Weighted clusters for the spin-1/2 Heisenberg model on a modulated triangular lattice, J = (1, 0.5, 0.3)

Spins 1/2 sit on an infinite triangular lattice with a periodic pattern of couplings. Its 2D cell has four sites (A1 to A3, B), and A2(1,−1) is A2 shifted by (1,−1) cells. Each cell's twelve bonds form three symmetry classes:
class 1, J₁ = 1: A1–A2, A1–A3, A2–A3 (making triangles)
class 2, J₂ = 0.5: A1–A2(1,−1), A1–A3(1,0), A2–A3(0,1) (making triangles)
class 3, J₃ = 0.3: A1–B, A1–B(0,−1), A2–B, A2–B(−1,0), A3–B(−1,0), A3–B(0,−1) (making a connected net)
H = Σ J Sᵢ·Sⱼ counts each bond once, with ħ = 1. Bound the ground-state energy per site, e.

Bounds are rounded outwards (lower ones down, upper ones up). Gaps and percentages come from the printed numbers.

Let c₁, c₂, c₃ be the means of ⟨S·S⟩ over each class. Then e = 0.75 c₁ + 0.375 c₂ + 0.45 c₃. Adding angular momenta shows 3c₂ ≥ −3/4 on a triangle (A1, A3(1,0), A2(1,−1)), c₂ + 2c₃ ≥ −3/4 on a triangle (A1, B, A3(1,0)) and 3c₁ ≥ −3/4 on a triangle (A1, A2, A3). Multiplying by 0.05, 0.225 and 0.25 and summing gives e ≥ −0.3938.

Any state bounds e from above. These repeat a unit along the given cell vectors, perhaps with commuting or disjoint gates on top, so that interval arithmetic can evaluate them on the infinite lattice.
optimized unit | repeated by | e ≤
twelve unentangled spins | (1,1) (1,−2) | −0.1968
twelve spins with 36 commuting gates exp(−iθSᶻSᶻ), one a bond, in local axes | (1,1) (1,−2) | −0.2774
one 12-site cluster | (1,1) (1,−2) | −0.2830
one 12-site cluster joined by two 4-site gates | (1,1) (1,−2) | −0.2905

For Anderson's cluster bound, spread one cell's total couplings, 3 for c₁, 1.5 for c₂ and 1.8 for c₃, over the matching terms in a cluster, to make an operator W. Averaged over its symmetry copies, ⟨W⟩ = 4e in the ground state, so e ≥ λ/4 for its lowest eigenvalue λ. The weights can be tuned, and other terms added with weights that cancel over equivalent places, since neither changes that average. These are five of 46 clusters tried with tuned weights, each the best trade-off of bound and simplicity in its size range, except III, picked as a weaker contrast:
I, A1 with two of its six neighbours and three further sites: A1, A2, A3, B(−1,0), A1(−1,0), A1(−1,1)
II, A1 with its six neighbours and one further site: A1, A3(1,0), A2(1,−1), B(1,−1), B, B(0,−1), A2, A3
III, B with its six neighbours and three further sites: B, A1, A2, A1(0,1), A2(1,0), A3(1,0), A3(0,1), A3, A1(1,0), A2(0,1)
IV, A1 with its six neighbours and four further sites: A1, A2, A3, B, B(0,−1), A3(1,0), A2(1,−1), A2(1,0), A3(1,−1), A1(1,0), A1(1,−1)
V, B with its six neighbours and six further sites: B, A1, A2, A1(0,1), A2(1,0), A3(1,0), A3(0,1), A3, A1(1,0), A2(0,1), A1(−1,1), A2(1,−1), A3(1,1)

The table has certified lower bounds on e, with the number of free weights in brackets. The gap is from a row's best bound to the best trial state's energy, relative to that energy's magnitude, 0.2905.
cluster | sites | bonds by class | equal weights | tuned weights | added pair terms | added four-site terms | gap | seconds
I | 6 | 3+2+4 | −0.4291 | −0.3938 (2) | none free | none free | 36% | <0.1
II | 8 | 3+3+8 | −0.3854 | −0.3394 (5) | −0.3375 (7) | −0.3342 (23) | 15% | 0.3
III | 10 | 9+3+6 | −0.3910 | −0.3739 (1) | none free | none free | 29% | 0.2
IV | 11 | 9+3+8 | −0.3841 | −0.3336 (8) | −0.3316 (18) | not run | 14% | 0.5
V | 13 | 9+9+6 | −0.3867 | −0.3270 (2) | −0.3269 (4) | −0.3259 (10) | 12% | 2
On V, tuned weights close 62% of the gap from −0.3867, added pair terms 0.10% and added four-site terms 1.0%. The 8 sites of II beat the 10 of III by 0.0397.

Number the sites of V from 1 to 13. Each row's terms share its weight evenly.
for | terms | equal weight | mean in a ground state of that W | tuned weight
c₁ | 2–3, 4–7, 5–6 | 1 | 0.180 | 1.27
c₁ | 2–8, 3–8, 4–10, 5–9, 6–9, 7–10 | 2 | −0.451 | 1.73
c₂ | 2–6, 3–7, 4–5 | 0.5 | 0.151 | 0.77
c₂ | 2–12, 3–11, 4–13, 5–13, 6–12, 7–11 | 1 | −0.396 | 0.73
c₃ | 1–2, 1–3, 1–4, 1–5, 1–6, 1–7 | 1.8 | −0.280 | 1.8
Equal weights let c₁ be −0.451 on 2–8 but 0.180 on the equivalent 2–3. Tuning gives these two terms the weights 0.29 and 0.42, and both means become −0.234 in a mixture of the tuned W's lowest states. For total Sᶻ = 1/2, 3/2, 5/2, 7/2, 9/2, W's lowest levels are −1.3078, −1.3077, −1.3066, −1.0356, −0.3794, and no other sector goes below the least of them. With these rounded weights, interval Cholesky factorization proves W ≥ −1.3078, so e ≥ −0.3270.

The best lower bound is the table's entry for V with added four-site terms, whose certificate isn't printed. So −0.3259 ≤ e ≤ −0.2905, which is 0.0937 to 0.1291 below the unentangled state's −0.1968. Diagonalizing 20 sites with periods (2,−3) (1,1) gives an uncertified −0.3152.
uncertified mean | optimum of cluster V | best trial state | difference × coefficient in e
c₁ | −0.2335 | −0.2267 | 0.0051
c₂ | −0.1738 | −0.1368 | 0.0139
c₃ | −0.1901 | −0.1538 | 0.0163
The last column adds up to 0.0353, which differs from cluster V's gap of 0.0354 owing to rounding.

Retuning cluster V, without added terms, at other values of J₃ gives these bounds, beside its uncertified means:
J₃ | e ≥ | c₁ | c₂ | c₃
−0.3 | −0.3002 | −0.23 | −0.21 | 0.10
−0.1 | −0.2734 | −0.24 | −0.22 | 0.08
0.1 | −0.2755 | −0.24 | −0.20 | −0.13
0.5 | −0.3858 | −0.23 | −0.17 | −0.20
0.7 | −0.4467 | −0.23 | −0.17 | −0.20
1.1 | −0.5715 | −0.22 | −0.16 | −0.21
Used as a trial state at another J₃, the original ground state has energy e + (1.5 c₃)(J₃ − 0.3), which can't be below that row's bound. Since e ≤ −0.2905, J₃ = 1.1 gives c₃ ≥ (−0.5715 + 0.2905)/1.2 ≥ −0.235 and J₃ = 0.1 gives c₃ ≤ (−0.2755 + 0.2905)/(−0.3) ≤ −0.050.